Bosons with frustrated hopping on the triangular superlattice at filling 1/3

Each site of the infinite triangular superlattice (a triangular lattice with A on one of its three sublattices and B on the others) holds any number of bosons, n = b†b. An A site (1/3 of all) has 6 AB bonds, and a B site has 3 AB bonds and 3 BB bonds.
H = Σ_AB K_ij + Σ_BB K_ij + Σ u_i, with K_ij = b_i†b_j + h.c. and u = 3n(n − 1), to which B sites add −2n.
Bound e, the lowest energy per site at mean density ⟨n⟩ = 1/3.

Bounds and percentage ranges are rounded outwards (lower ends down, upper ends up). Gaps and other percentages come from the printed numbers.

Anderson's bound writes H as a sum of overlapping cluster Hamiltonians h, each at least its lowest level. A chemical potential handles the density: replacing u by v = u + 7.1n shifts e by 71/30. Each h conserves N = Σ n, so small N can be diagonalized (levels at or near the minimum are rounded down, to certified floors). For the tail of large N, h is bounded by a sum of one-site floors, since ±K_ij ≤ n_i + n_j.
An AB bond, from A to B, has h = K₁₂ + (1/6)v₁ + (1/6)v₂. On |0, 2⟩, |1, 1⟩, |2, 0⟩ it is [2.7, √2, 0; √2, 61/30, √2; 0, √2, 101/30]. For N = 0…2 the lowest levels are 0, 0.003, 0.455. For whole n the floor is 0.5n² − (19/60)n ≥ 0.2n − 1/60 on A and 0.5n² − 0.65n ≥ 0.2n − 0.35 on B, so h ≥ 0.2N − 11/30, which is at least 0.0333 from N = 2 on.
A BB bond has h = K₁₂ + (1/6)(v₁ + v₂). On |0, 2⟩, |1, 1⟩, |2, 0⟩ it is [2.7, √2, 0; √2, 1.7, √2; 0, √2, 2.7]. For N = 0…2 the lowest levels are 0, −0.1501, 0.138. For whole n the floor is 0.5n² − 0.65n ≥ 0.7n − 0.85 on each end, so h ≥ 0.7N − 1.7, which is at least 0.4 from N = 3 on.
So e ≥ −71/30 + 2 × 0 − 0.1501 ≥ −2.517.

Trial states bound e from above. The best Gutzwiller product of one-site states that was found has n = 0 on A, and probabilities P(0), P(1), … ≈ 0.537, 0.427, 0.035, 0.001, <0.001, … with |⟨b⟩| = 0.66 on B; its phases are optimized over a 3-site cell. From its unrounded amplitudes, on-site energy −0.516 and hopping −0.875 give e ≤ −1.391. Products of clusters of 2 sites, holding 1/6 of the AB bonds and 1/6 of the BB bonds, give −1.399. Those of 3 sites, holding 1/3 of the AB bonds and 1/3 of the BB bonds, give −1.404. Those of 4 sites, holding 5/12 of the AB bonds and 5/12 of the BB bonds, give −1.408.

In the table, a cluster's bonds first have equal weights within a class, each with its share of its ends. Then each u, n and bond gets its own weight. The chemical potential is optimized for every entry. Sectors up to the listed N are certified one by one. An asterisk means that the tail's floor is reached, so a higher N could do better. Gaps from the reweighted bounds to −1.408 are relative to T = 0.876, the size of the hopping energy in the cluster product.
clusters | sites | N ≤ | states in the largest sector | e ≥ (equal) | e ≥ (reweighted) | gap | seconds
bonds | 2, 2 | 24 | 25 | −2.514 | −2.475 | 122% | 0.3
pairs of adjacent bonds of one class | 3, 3, 3 | 10 | 66 | −2.464 | −2.450* | 119% | 0.9
triangles | 3 | 5 | 21 | −1.667 | −1.667 | 30% | 0.04
two triangles on one bond | 4, 4 | 8 | 165 | −1.720 | −1.549 | 16% | 0.7

Once averaged over the lattice's symmetries, a state has the same ⟨n⟩, ⟨u⟩ and ⟨K⟩ throughout each class, and reweighting exploits that. The optimum of the equally weighted two triangles on one bond has these uncertified averages (leaving out a cluster whose bonds' best weights are nearly 0, where any missing share lies):
part | averages | its best share of the class's u or K
α: 1 A site of degree 3 | ⟨n⟩ = 0.14, ⟨u⟩ = 0.004 | 0.99
β: 1 B site of degree 3 | ⟨n⟩ = 0.52, ⟨u⟩ = −0.88 | 0.37
γ: 2 B sites of degree 2 | ⟨n⟩ = 0.67, ⟨u⟩ = −1.05 | 0.63
1 AB bond α–β | ⟨K⟩ = 0.49 | 0.50
2 AB bonds α–γ | ⟨K⟩ = −0.59 | 0.50
2 BB bonds β–γ | ⟨K⟩ = −1.10 | 1.00
After reweighting, ⟨u⟩ = 0.01 on A sites, ⟨u⟩ = −0.90 on B sites, ⟨K⟩ = −0.03 on AB bonds and ⟨K⟩ = −0.89 on BB bonds. Leaving the weights of n, of u or of the bonds unoptimized gives −1.587, −1.588 or −1.640. With all weights free, also making equivalent sites agree on every P(n) up to n = 4 adds nothing visible. Thus −1.549 ≤ e ≤ −1.408, and the Gutzwiller bound is too high by 1.9% to 19% of T.

With the hopping scaled by s, using reweighted two triangles on one bond:
s | e ≥ | Gutzwiller e ≤ | its largest |⟨b⟩|
1/4 | −0.865 | −0.807 | 0.56
1/2 | −1.084 | −0.980 | 0.61
3/4 | −1.314 | −1.178 | 0.64
5/4 | −1.787 | −1.614 | 0.67
3/2 | −2.028 | −1.843 | 0.68
2 | −2.516 | −2.314 | 0.68
As e is concave in s, the true hopping energy at s = 1 is at least (−2.516 + 1.408)/1 = −1.108 and at most (−1.408 + 0.865)/0.75 = −0.724.